Moment hierarchy for the spin-1/2 Heisenberg model on the line graph of the simple cubic lattice, J = (1, 1)

Spins 1/2 sit on the infinite line graph of the simple cubic lattice (a site on each of its bonds, with two sites joined if those bonds meet). Its 3D cell has three sites (A1 to A3), and A2(0,1,0) is A2 shifted by (0,1,0) cells. Each cell's 15 bonds form two symmetry classes:
class 1, J₁ = 1: A1–A2, A1–A2(0,1,0), A1–A2(0,0,1), A1–A2(0,1,1), A1–A3, A1–A3(1,0,0), A1–A3(0,1,0), A1–A3(1,1,0), A2–A3, A2–A3(1,0,0), A2–A3(0,0,−1), A2–A3(1,0,−1) (making a connected net)
class 2, J₂ = 1: A1–A1(0,1,0), A2–A2(0,0,1), A3–A3(1,0,0) (making chains)
H = Σ J Sᵢ·Sⱼ counts each bond once, with ħ = 1. Bound the ground-state energy per site, e.

Bounds and proved ranges are rounded outwards (lower ends down, upper ends up), and a tiny safety margin can shift even round values. Gaps and percentages come from the printed numbers.

Let c₁, c₂ be the means of ⟨S·S⟩ over each class. Then e = 4c₁ + c₂. Adding angular momenta shows 8c₁ + 2c₂ ≥ −3/2 on a 5-site simplex (A1, A2, A3, A1(0,−1,0), A3(1,0,0)). Multiplying by 0.5 gives e ≥ −0.7500.

Any state bounds e from above. These repeat a unit along the given cell vectors, perhaps with commuting or disjoint gates on top, so that interval arithmetic can evaluate them on the infinite lattice.
optimized unit | repeated by | e ≤
three unentangled spins | (1,0,0) (0,1,0) (0,0,1) | −0.25 + 10⁻⁶
three spins with 15 commuting gates exp(−iθSᶻSᶻ), one a bond, in local axes | (1,0,0) (0,1,0) (0,0,1) | −0.4139
one 12-site cluster | (1,1,−2) (1,0,1) (0,1,1) | −0.4279
one 12-site cluster joined by three 4-site gates | (1,1,0) (1,0,−2) (1,−1,0) | −0.4836

The matrix ⟨P†Q⟩ over any list of operators is positive semidefinite in every state. A ground state averaged over symmetries keeps its energy, so entries can be equated under translations and 48 point operations, and many vanish or coincide by spin symmetries and time reversal. Optimizing over the remaining entries, or moments, is a semidefinite program, whose dual certificate is verified in interval arithmetic. The list is centred on A1, with 1 included, and reach is the sum of an operator's sites' distances from the centre, in bonds. For example, with A1, A2, A1(0,1,0) as sites 0 to 2, the matrix's real part, summed over components, includes
P \ Q | S₀ | S₁ | S₂ | iS₀×S₁ | iS₀×S₂
S₀ | 3/4 | c₁ | c₂ | −c₁ | −c₂
S₁ | c₁ | 3/4 | ⟨S₁·S₂⟩ | c₁ | 0
S₂ | c₂ | ⟨S₁·S₂⟩ | 3/4 | 0 | c₂
iS₀×S₁ | −c₁ | c₁ | 0 | 3/8 − (1/2)c₁ | (1/2)⟨S₁·S₂⟩
iS₀×S₂ | −c₂ | 0 | c₂ | (1/2)⟨S₁·S₂⟩ | 3/8 − (1/2)c₂

rung | operators added (how many) | moments | e ≥ | relative gap to −0.4836 | uncertified c₁, c₂ | seconds
1 | Sᵢ to reach 1 (11) | 7 | −0.7501 | 55% | −0.15, −0.15 | <0.1
2 | Sᵢ·Sⱼ on bonds to reach 3 (80) | 126 | −0.6634 | 37% | −0.13, −0.13 | <0.1
3 | Sᵢ×Sⱼ on bonds to reach 2 (30) | 167 | −0.6251 | 29% | −0.12, −0.12 | <0.1
4 | rank-2 SᵢSⱼ on bonds to reach 3 (80) | 343 | −0.6251 | 29% | −0.12, −0.12 | 0.1
5 | products of spins two steps apart to reach 2 (213) | 884 | −0.6117 | 26% | −0.12, −0.12 | 1
6 | three-spin products to reach 2 (180) | 884 | −0.6081 | 26% | −0.12, −0.12 | 2
7 | Sᵢ·Sⱼ on bonds to reach 4 (196); Sᵢ×Sⱼ on bonds to reach 3 (80); rank-2 SᵢSⱼ on bonds to reach 4 (196); three-spin products to reach 3 (460) | 3124 | −0.5674 | 17% | −0.13, −0.06 | 31
Rank 2 is the symmetric traceless part of the tensor product, and pairs two steps apart get all three products. Three-spin products live on connected triples, as Sᵢ(Sⱼ·Sₖ) and Sᵢ·(Sⱼ×Sₖ). Here and below, a list inherits the bound of any list that it contains, where that is higher than its own solve gave.

Starting from rung 6's −0.6081, each group of operators is either dropped or extended by one shell, and the extensions' gains were used to choose rung 7:
operators | e ≥ if dropped | next reach (how many) | moments | e ≥ if extended
Sᵢ | −0.6087 | 2 (57) | 884 | −0.6080
Sᵢ·Sⱼ on bonds | −0.6110 | 4 (196) | 1342 | −0.6051
Sᵢ×Sⱼ on bonds | −0.6086 | 3 (80) | 884 | −0.6061
rank-2 SᵢSⱼ on bonds | −0.6082 | 4 (196) | 2219 | −0.6081
products of spins two steps apart | −0.6149 | not run | – | –
three-spin products | −0.6117 | 3 (460) | 1789 | −0.5751
Dropping products of spins two steps apart costs most, 0.0068 or 5.5% of that rung's gap. Of the extensions that were run, that of three-spin products gains most, 0.033 or 27% of that rung's gap. Adding Sᵢ·Sⱼ on bonds gained 0.0867 at first, but only 0.0029 of that is lost by dropping them now.

Rung 7 raises the −0.7500 worked out above to −0.5674, with a separate certificate that isn't printed. So −0.5674 ≤ e ≤ −0.4836, which is 0.2336 to 0.3174 below the unentangled state's −0.25. Minimizing and maximizing a mean under rung 6 and e ≤ −0.4836 bounds it too.
symmetry-averaged mean | rung 7, uncertified | best trial state | proved range
c₁ | −0.126 | −0.120 | −0.190 to 0.000
c₂ | −0.063 | −0.002 | −0.481 to 0.244
S·S on A1–A1(1,0,0) (2 steps) | 0.114 | not run | −0.293 to 0.233
S·S on A1–A2(1,0,0) (2 steps) | −0.014 | not run | −0.134 to 0.144
S·S on A1–A1(1,0,1) (3 steps) | 0.124 | not run | ≥ −0.621
S·S on A1–A1(1,1,1) (3 steps) | −0.045 | not run | ≥ −0.557

At other values of the spin S, rung 6 and a state with commuting gates, its repeating unit and angles chosen afresh for each row, give these bounds, beside the rung's uncertified means, all divided by S²:
S | e/S² ≥ | e/S² ≤ | relative gap | c₁ | c₂ | S·S on A1–A1(1,0,0)
1 | −1.7620 | −1.3357 | 32% | −0.35 | −0.35 | 0.06
3/2 | −1.5194 | −1.2250 | 24% | −0.30 | −0.30 | 0.06
2 | −1.3937 | −1.1692 | 19% | −0.28 | −0.28 | 0.06
The rows for S = 5/2 and 3 are left out, as the solver stopped short there.